A sum of squares for a Heisenberg magnet on a graph of seven sites and ten bonds

Site i has spin sᵢ and spin vector Sᵢ (ħ = 1). Enclose the lowest eigenvalue E₀ of
  (a) H = S₁·S₂ + S₂·S₃ + S₂·S₄ + S₂·S₅ + S₃·S₄ + S₃·S₅ + S₄·S₅ + S₅·S₆ + S₅·S₇ + S₆·S₇, with all spins 1/2
  (b) H = S₁·S₂ + 5S₂·S₃ + 5S₂·S₄ + 2S₂·S₅ + S₃·S₄ + 2S₃·S₅ + 2S₄·S₅ + S₅·S₆ + S₅·S₇ + 5S₆·S₇, with all spins 1/2

Bounds are rounded outwards (lower ones down, upper ones up). Percentages come from the rounded numbers as printed.

(a) The aim is to write the energy as a constant plus squares A†A, whose means cannot be negative. Write [i j] for 4Sᵢ·Sⱼ. For spins ½, [i j]² = 3 − 2[i j] and [i j][j k] + [j k][i j] = 2[i k]. H is unchanged by the site permutations (3 4) and (6 7). Average the ground state over the group that these generate, and write ≃ between operators that then have equal means. Let K = 4H ≃ [1 2] + 2[2 3] + [2 5] + [3 4] + 2[3 5] + 2[5 6] + [6 7], and take
  A₁ = 4 + [1 2] + [2 3] + [2 4] + [2 5]
    A₁² = 28 + 6[1 2] + 6[2 3] + 6[2 4] + 6[2 5] + 2[1 3] + 2[1 4] + 2[1 5] + 2[3 4] + 2[3 5] + 2[4 5] ≃ 28 + 6[1 2] + 12[2 3] + 6[2 5] + 4[1 3] + 2[1 5] + 2[3 4] + 4[3 5]
  A₂ = 1 − [1 3] − [1 4] − [1 5]
    A₂² = 10 − 4[1 3] − 4[1 4] − 4[1 5] + 2[3 4] + 2[3 5] + 2[4 5] ≃ 10 − 8[1 3] − 4[1 5] + 2[3 4] + 4[3 5]
  A₃ = 3 + [3 4] + [3 5] + [4 5]
    A₃² = 18 + 6[3 4] + 6[3 5] + 6[4 5] ≃ 18 + 6[3 4] + 12[3 5]
  A₄ = 3 + [5 6] + [5 7] + [6 7]
    A₄² = 18 + 6[5 6] + 6[5 7] + 6[6 7] ≃ 18 + 12[5 6] + 6[6 7]
Let W = 2A₁² + A₂² + A₃² + 2A₄², and compare it with the energy term by term:
operator | coefficient in W | in 12K
[1 2] | 2·6 = 12 | 12
[2 3] | 2·12 = 24 | 24
[2 5] | 2·6 = 12 | 12
[3 4] | 2·2 + 2 + 6 = 12 | 12
[3 5] | 2·4 + 4 + 12 = 24 | 24
[5 6] | 2·12 = 24 | 24
[6 7] | 2·6 = 12 | 12
[1 3] | 2·4 − 8 = 0 | 0
[1 5] | 2·2 − 4 = 0 | 0
1 | 2·28 + 10 + 18 + 2·18 = 120 | 0
So 12K ≃ W − 120. As ⟨W⟩ ≥ 0, 4E₀ ≥ −10.

For an upper bound, take the state with
  S₂ and S₁ + S₄ (spin 1) coupled to spin 1/2 up, with scalar product −1 and ⟨S₁ᶻ⟩ = ⟨S₄ᶻ⟩ = 1/3, ⟨S₂ᶻ⟩ = −1/6
  the singlets S₃·S₅ = S₆·S₇ = −3/4
In a group of sites at its largest spin p, Sᵢ acts as sᵢ/p times the group's spin, and an inner bond gives sᵢsⱼ. The moments follow from a rule: if spins p and q are coupled to total spin S with Sᶻ = S, the first has the mean z component [S(S+1) + p(p+1) − q(q+1)]/(2S + 2). A bond between separate factors of the state gives ⟨Sᵢᶻ⟩⟨Sⱼᶻ⟩. This gives ⟨H⟩ = −1/2 − 1/2 − 3/4 − 3/4 = −5/2 = −2.5. The bounds meet, so E₀ = −5/2 = −2.5.

(b) Average as before. Let K = 4H ≃ [1 2] + 10[2 3] + 2[2 5] + [3 4] + 4[3 5] + 2[5 6] + 5[6 7], and take
  A₁ = 4 + [5 6] + [5 7] + [6 7]
    A₁² = 25 + 8[5 6] + 8[5 7] + 8[6 7] ≃ 25 + 16[5 6] + 8[6 7]
  A₂ = [1 2] + [1 3] + [1 4] + [1 5]
    A₂² = 12 − 2[1 2] + 2[2 3] + 2[2 4] + 2[2 5] − 2[1 3] + 2[3 4] + 2[3 5] − 2[1 4] + 2[4 5] − 2[1 5] ≃ 12 − 2[1 2] + 4[2 3] + 2[2 5] − 4[1 3] + 2[3 4] + 4[3 5] − 2[1 5]
  A₃ = 13 + [1 2] + 4[2 3] + 4[2 4] + 3[2 5]
    A₃² = 295 + 24[1 2] + 72[2 3] + 72[2 4] + 60[2 5] + 8[1 3] + 8[1 4] + 6[1 5] + 32[3 4] + 24[3 5] + 24[4 5] ≃ 295 + 24[1 2] + 144[2 3] + 60[2 5] + 16[1 3] + 6[1 5] + 32[3 4] + 48[3 5]
Let W = 2A₁² + 4A₂² + A₃²:
operator | in W | in 16K
[1 2] | 4·(−2) + 24 = 16 | 16
[2 3] | 4·4 + 144 = 160 | 160
[2 5] | 4·2 + 60 = 68 | 32
[3 4] | 4·2 + 32 = 40 | 16
[3 5] | 4·4 + 48 = 64 | 64
[5 6] | 2·16 = 32 | 32
[6 7] | 2·8 = 16 | 80
[1 3] | 4·(−4) + 16 = 0 | 0
[1 5] | 4·(−2) + 6 = −2 | 0
1 | 2·25 + 4·12 + 295 = 393 | 0
So 16K ≃ W − 393 − 36[2 5] − 24[3 4] + 64[6 7] + 2[1 5]. As ⟨W⟩ ≥ 0 and each bracket is −3 or 1, 4E₀ ≥ (−393 − 36 − 24 − 192 − 6)/16 = −651/16 = −40.6875.

For an upper bound, take the state with
  S₃ + S₄ (spin 1) and S₂ + S₅ (spin 1) coupled to spin 0, with scalar product −2
  the singlet S₆·S₇ = −3/4
  S₁ᶻ = 1/2
This gives ⟨H⟩ = 5·(−1/2) + 5·(−1/2) + 2·(1/4) + 1/4 + 2·(−1/2) + 2·(−1/2) + 5·(−3/4) = −10.

Hence −10.1719 ≤ E₀ ≤ −10, a gap of 1.7% of the trial energy's depth below the spectrum's mean (at 0). Numerically (uncertified) E₀ ≈ −10.0389, so the lower bound has 77% of the slack.